Six particles with gravity: the lowest level of each permutation symmetry

Six particles of equal mass move in the three-dimensional continuum at zero total momentum, with H = Σpᵢ²/2m + Σv(rᵢⱼ) over 15 pairs and v(r) = −1/r. Units are ħ = m = 1. Functions of their positions are sorted by Young diagrams, from the symmetric [6] to the antisymmetric [1,1,1,1,1,1]. Bound the bottom E of the spectrum for each diagram. Which orderings follow?

Bounds are rounded outwards (lower ones down, upper ones up); error margins can move even an exact value by one in its last digit. Gaps come from the printed numbers.

Pairs. At zero total momentum H is the sum over pairs of ap² + v with a = 2/6 (Hall–Post), so an even pair is above that operator's lowest even level, and an odd pair above its lowest odd one (0 if there is none). These are at least −3/4 and −3/16. On average, even pairs outnumber odd ones by the diagram's content, Σ(column − row).
Stars. H is also half the sum, over each choice of a central particle, of the others moving independently around it in ap² + v with a = 1/5 (Lévy-Leblond). They must fill its levels as if each column of the diagram were one kind of fermion. Let Fₙ be the sum of the lowest n states; labels such as 1p count the levels within a partial wave. A column of length n then contributes [(6 − n)Fₙ + nFₙ₋₁]/2. The lowest states are at or above −5/4 (1s) and −5/16 (2s, 1p ×3).
diagram | content | even, odd pairs | pairs: E ≥
[6] | 15 | 15, 0 | −11.25
[5,1] | 9 | 12, 3 | −9.57
[4,2] | 5 | 10, 5 | −8.44
[4,1,1] | 3 | 9, 6 | −7.88
[3,3] | 3 | 9, 6 | −7.88
[3,2,1] | 0 | 7.5, 7.5 | −7.04
[3,1,1,1] | −3 | 6, 9 | −6.19
[2,2,2] | −3 | 6, 9 | −6.19
[2,2,1,1] | −5 | 5, 10 | −5.63
[2,1,1,1,1] | −9 | 3, 12 | −4.50
[1,1,1,1,1,1] | −15 | 0, 15 | −2.82
Stars beat pairs for none of these; for [1,1,1,1,1,1] they give 3 F₅ ≥ −7.50.

Upper bounds come from one determinant for each column, a product that has exactly that symmetry because the columns fill nested sets of oscillator orbitals, the lowest being exp(−r²/2s), filled in the order x, y, z, xx, xy, xz, yy, …. With Q quanta, their internal kinetic energy is (Q + 7.5)/2s, and their potential energy is a sum of Talmi integrals Iₖ, the means of v in the densities r²ᵏ exp(−r²/2s). As v is concave in r², any tangent α + λr² lies above it, and that solvable problem bounds E from the same side (envelope theory). The gap to the best lower bound is relative to the size of the lower bound.
diagram | Q | ⟨V⟩ | s | E ≤ | envelope: E ≤ | gap
[6] | 0 | 15I₀ | 0.393 | −9.54 | −4.99 | 15%
[5,1] | 1 | 12I₀ + 3I₁ | 0.579 | −7.33 | −3.89 | 23%
[4,2] | 2 | (39/4)I₀ + (9/2)I₁ + (3/4)I₂ | 0.82 | −5.79 | −3.11 | 31%
[4,1,1] | 2 | 9I₀ + 6I₁ | 0.839 | −5.66 | −3.11 | 28%
[3,3] | 3 | (33/4)I₀ + (9/2)I₁ + (9/4)I₂ | 1.12 | −4.69 | −2.55 | 40%
[3,2,1] | 3 | 7I₀ + 7I₁ + I₂ | 1.16 | −4.51 | −2.55 | 36%
[3,1,1,1] | 3 | 6I₀ + 9I₁ | 1.2 | −4.36 | −2.55 | 30%
[2,2,2] | 4 | 5I₀ + 8I₁ + 2I₂ | 1.6 | −3.59 | −2.12 | 42%
[2,2,1,1] | 4 | (17/4)I₀ + (19/2)I₁ + (5/4)I₂ | 1.64 | −3.50 | −2.12 | 38%
[2,1,1,1,1] | 5 | (23/8)I₀ + (95/8)I₁ − (19/8)I₂ + (21/8)I₃ | 2.13 | −2.92 | −1.79 | 35%
[1,1,1,1,1,1] | 7 | (29/2)I₁ − 5I₂ + (11/2)I₃ | 3.65 | −1.98 | −1.33 | 30%

What follows. The bounds order 29 of the 55 pairs of diagrams, through chains of these steps: [6] is below [4,2], [4,1,1], [3,3], [3,2,1], [3,1,1,1] and [2,2,2]; [5,1] is below [3,2,1], [3,1,1,1], [2,2,2] and [2,2,1,1]; [4,2] and [4,1,1] are below [2,2,1,1] and [2,1,1,1,1]; [3,3] and [3,2,1] are below [2,1,1,1,1]; [3,1,1,1], [2,2,2], [2,2,1,1] and [2,1,1,1,1] are below [1,1,1,1,1,1].